Four spin-½ fermions in a triple well, in one dimension

Four spin-½ fermions (ħ = m = 1) move in the continuum on the whole line, in the potential v(x) = −5/cosh²((x + 3)/0.75) − 5/cosh²(x/0.75) − 5.5/cosh²((x − 3)/0.75). They have the Gaussian repulsion w(r) = exp(−4r²). E is the lowest singlet, and E′ the lowest triplet.

Bounds, including those on v, orbital energies and Onsager's cost, are rounded outwards (lower ones down, upper ones up). Gaps come from the printed numbers.

Cutting the line at ±9 with Neumann conditions can only lower E, and v ≥ −0.001 outside. With one, two, three or four particles out there, their repulsion dropped and the rest bounded as below, the energy is at least −10.333 − 0.001 = −10.334, −7.036 − 2 × 0.001 = −7.038, −3.703 − 3 × 0.001 = −3.706 or −4 × 0.001 = −0.004. So a lower bound for |x| < 9 holds on the whole line, up to −10.334.

Inside the cuts, orbitals 1 to 7 have energies of at least −3.703, −3.329, −3.294, −1.118, −0.894, −0.552, 0.017. Dropping w gives E ≥ −2 × 3.703 − 2 × 3.329 = −14.064.

Onsager: w is positive definite, so the four particles with countercharges 0.6, 0.6 and 1.2 at −3, 0 and 3 have energy ≥ 0, self-terms included. In place of their repulsion, v gains 0.6w(|x + 3|) + 0.6w(|x|) + 1.2w(|x − 3|), at a cost of ½(4 + 0.6² + 0.6² + 1.2²)w(0) + 1.08w(3) + 0.72w(6) ≤ 3.081. The new levels inside the cuts give E ≥ −2 × 2.970 − 2 × 2.935 − 3.081 = −14.891, worse than dropping w.

A preliminary trial state gives E ≤ −13.52. Bazley's inequality w ≥ P[P(w + c)⁻¹P]⁻¹P − c holds for any projection P and shift c > 0. If P keeps the orbital products with energy under the cutoff −13.52 + 6c, all others stay at or above −13.52, and a finite matrix gives the bound. Projected singly, the pairs in the orbitals (1,1,2,2), even or odd under exchange, would trade means for harmonic means:
pair | number | ⟨w⟩ | 1/⟨1/(w + 0.3)⟩ − 0.3
(1,1) even | 1 | 0.516 | 0.334
(1,2) odd | 3 | 0.0013 − 0.0012 ≈ 0.0001 | 0.0001
(1,2) even | 1 | 0.0013 + 0.0012 ≈ 0.0025 | 0.0008
(2,2) even | 1 | 0.289 | 0.127
First order is about −14.064 + 0.516 + 3 × 0.0001 + 0.0025 + 0.289 ≈ −13.256. The cutoff −11.72 keeps eight singlets and gives −13.695. The best trial state's main configurations in the first eight orbitals have these uncertified weights.
orbitals | energy | in that matrix's lowest state | in the best trial state (hard-wall orbitals)
(1,1,2,2) | −2 × 3.703 − 2 × 3.329 = −14.064 | 0.5162 | 0.4837
(1,1,3,3) | −2 × 3.703 − 2 × 3.294 = −13.994 | 0.3202 | 0.3468
(1,1,2,3) | −2 × 3.703 − 3.329 − 3.294 = −14.029 | 0.1635 | 0.1659
(1,2,2,3) | −3.703 − 2 × 3.329 − 3.294 = −13.655 | 0.0001 | 0.0003
(1,2,2,7) | −3.703 − 2 × 3.329 + 0.017 = −10.344 | left out | 0.0002
all others | – | under 0.0005 | 0.0031

Rayleigh–Ritz with walls at ±9 gives upper bounds, and gaps are relative to w's effect, 0.537.
c | cutoff | Neumann states | lower | upper | gap | time
0.3 | −11.72 | 8 | −13.70 | −13.51 | 35% | 50 ms
0.5 | −10.52 | 33 | −13.65 | −13.51 | 26% | 90 ms
0.7 | −9.32 | 80 | −13.611 | −13.517 | 18% | 90 ms
1 | −7.52 | 230 | −13.574 | −13.524 | 9.3% | 0.18 s
1.5 | −4.52 | 997 | −13.552 | −13.527 | 4.7% | 1.2 s
At the fixed cutoff −7.52, c = 0.05 gives −13.757, c = 0.5 gives −13.605, c = 1 gives −13.574 and c = 1.1 gives only the omitted states' −7.52 − 6 × 1.1 = −14.12. Altogether −13.552 ≤ E ≤ −13.527.

The same method encloses the other states.
state | bound without w (inside the cuts) | main orbitals and weight | lower | upper | minus E
lowest triplet | −14.029 | (1,1,2,3), over 99% | −13.550 | −13.524 | [−0.023, 0.028]
lowest quintet | −11.444 | (1,2,3,4), over 99% | −11.3546 | −11.3456 | [2.1724, 2.2064]

Other repulsions give:
w | E | E′ − E (≥ 0 by Lieb–Mattis)
0.1 exp(−4r²) | [−13.99413, −13.99321] | [0.01618, 0.01786]
0.25 exp(−4r²) | [−13.9122, −13.9076] | [0.0041, 0.0132]
0.5 exp(−4r²) | [−13.793, −13.776] | [0, 0.022]
1.5 exp(−4r²) | [−13.376, −13.280] | [0, 0.097]